Onsager's bound with moving nuclei: two of charge 6 and mass 10, with five of charge −1

In the 3D continuum and in atomic units, two particles of mass 10 and charge 6 and five of mass 1 and charge −1 interact by Coulomb forces alone. No exchange symmetry is imposed. Bound E, the bottom of the spectrum at zero total momentum.

Final and intermediate bounds are rounded outwards (lower ones down, upper ones up), with their coefficients rounded in the safe direction. Gaps come from the printed bounds.

1. Equal shares. Drop the repulsions, and let each particle split its kinetic energy equally among its attractive pairs. Each of the 10 pairs is a hydrogen atom, ak² − 6/r ≥ −36/(4a), where k is conjugate to r and a = 1/100 + 1/4 = 0.26. So E ≥ −360/(4·0.26) = −4500/13 ≥ −346.2.

2. Tuned shares. Write the momenta as Q/2 + uᵢ for the positive particles and −Q/5 + vⱼ for the negative ones, where Σ uᵢ = Σ vⱼ = 0. Let S = Σ uᵢ² and S′ = Σ vⱼ². The commutators of rᵢⱼ with uᵢ, −vⱼ and Q are 1/2, 4/5 and 1 times the canonical one. The kinetic energy is S/20 + S′/2 + Q²/8. Since (1/2)·0.178 + 0.8·0.89 + 0.199 = 1, k = 0.178uᵢ − 0.89vⱼ + 0.199Q is conjugate to rᵢⱼ, and Σ k² ≤ 0.15842S + 1.5842S′ + 0.39601Q². With a = 0.315, aΣ k² is at most the kinetic energy, term by term, so E ≥ −360/(4·0.315) = −2000/7 ≥ −285.8.

3. Onsager's argument. Split 1/r = w + s with s = δ/(e^(δr) − 1). At wavenumber cδ, w's Fourier transform is proportional to 1/c² − Σ 2n/(n² + c²)², which is positive (Mathieu). So Σ qᵢqⱼw ≥ 0 with i = j included, and w(0) = δ/2. The w terms of all pairs are at least −(2·36 + 5)δ/4. Of the s terms keep only the attractions, with the last step's a and Hulthén's ak² − 6s ≥ −(6 − aδ)²/(4a):
E ≥ −10(6 − 0.315δ)²/(4·0.315) − 77δ/4 ≥ −285.8 + 43δ/4 − 0.7875δ². At δ = 6.8, E ≥ −249.2.

4. A trial state. Form two separate atoms. In a product of e^(−ζr) about a nucleus, the recoil's cross terms vanish, and the reduced mass is 10/11. Each pair repels by 5ζ/8.
With two particles attached, the energy 1.1ζ² − 12ζ + 5ζ/8 is −41405/1408 at ζ = 455/88.
With three particles attached, the energy 1.65ζ² − 18ζ + 15ζ/8 is −27735/704 at ζ = 215/44.
So E ≤ −41405/1408 − 27735/704 ≤ −68.8.

Result: −249.2 ≤ E ≤ −68.8. Relative to the trial state's total binding, 68.8, the gaps are 403% (equal shares), 315% (tuned shares) and 262% (Onsager).

Second case. Two particles of mass 50 and charge 6 and five of mass 1 and charge −1 interact by Coulomb forces alone.

1. Equal shares. Each of the 10 pairs is a hydrogen atom, ak² − 6/r ≥ −36/(4a), where k is conjugate to r and a = 1/500 + 1/4 = 0.252. So E ≥ −360/(4·0.252) = −2500/7 ≥ −357.2.

2. Tuned shares. The kinetic energy is S/100 + S′/2 + 0.105Q². Since (1/2)·0.0852 + 0.8·0.953 + 0.195 = 1, k = 0.0852uᵢ − 0.953vⱼ + 0.195Q is conjugate to rᵢⱼ, and Σ k² ≤ 0.036296S + 1.8165S′ + 0.38025Q². With a = 0.275, aΣ k² is at most the kinetic energy, term by term, so E ≥ −360/(4·0.275) = −3600/11 ≥ −327.3.

3. Onsager's argument. The w terms of all pairs are at least −(2·36 + 5)δ/4.
E ≥ −10(6 − 0.275δ)²/(4·0.275) − 77δ/4 ≥ −327.3 + 43δ/4 − 0.6875δ². At δ = 7.8, E ≥ −285.3.

4. A trial state. Form two separate atoms. In a product of e^(−ζr) about a nucleus, the recoil's cross terms vanish, and the reduced mass is 50/51. Each pair repels by 5ζ/8.
With two particles attached, the energy 1.02ζ² − 12ζ + 5ζ/8 is −207025/6528 at ζ = 2275/408.
With three particles attached, the energy 1.53ζ² − 18ζ + 15ζ/8 is −46225/1088 at ζ = 1075/204.
So E ≤ −207025/6528 − 46225/1088 ≤ −74.1.

Result: −285.3 ≤ E ≤ −74.1. Relative to the trial state's total binding, 74.1, the gaps are 382% (equal shares), 342% (tuned shares) and 285% (Onsager).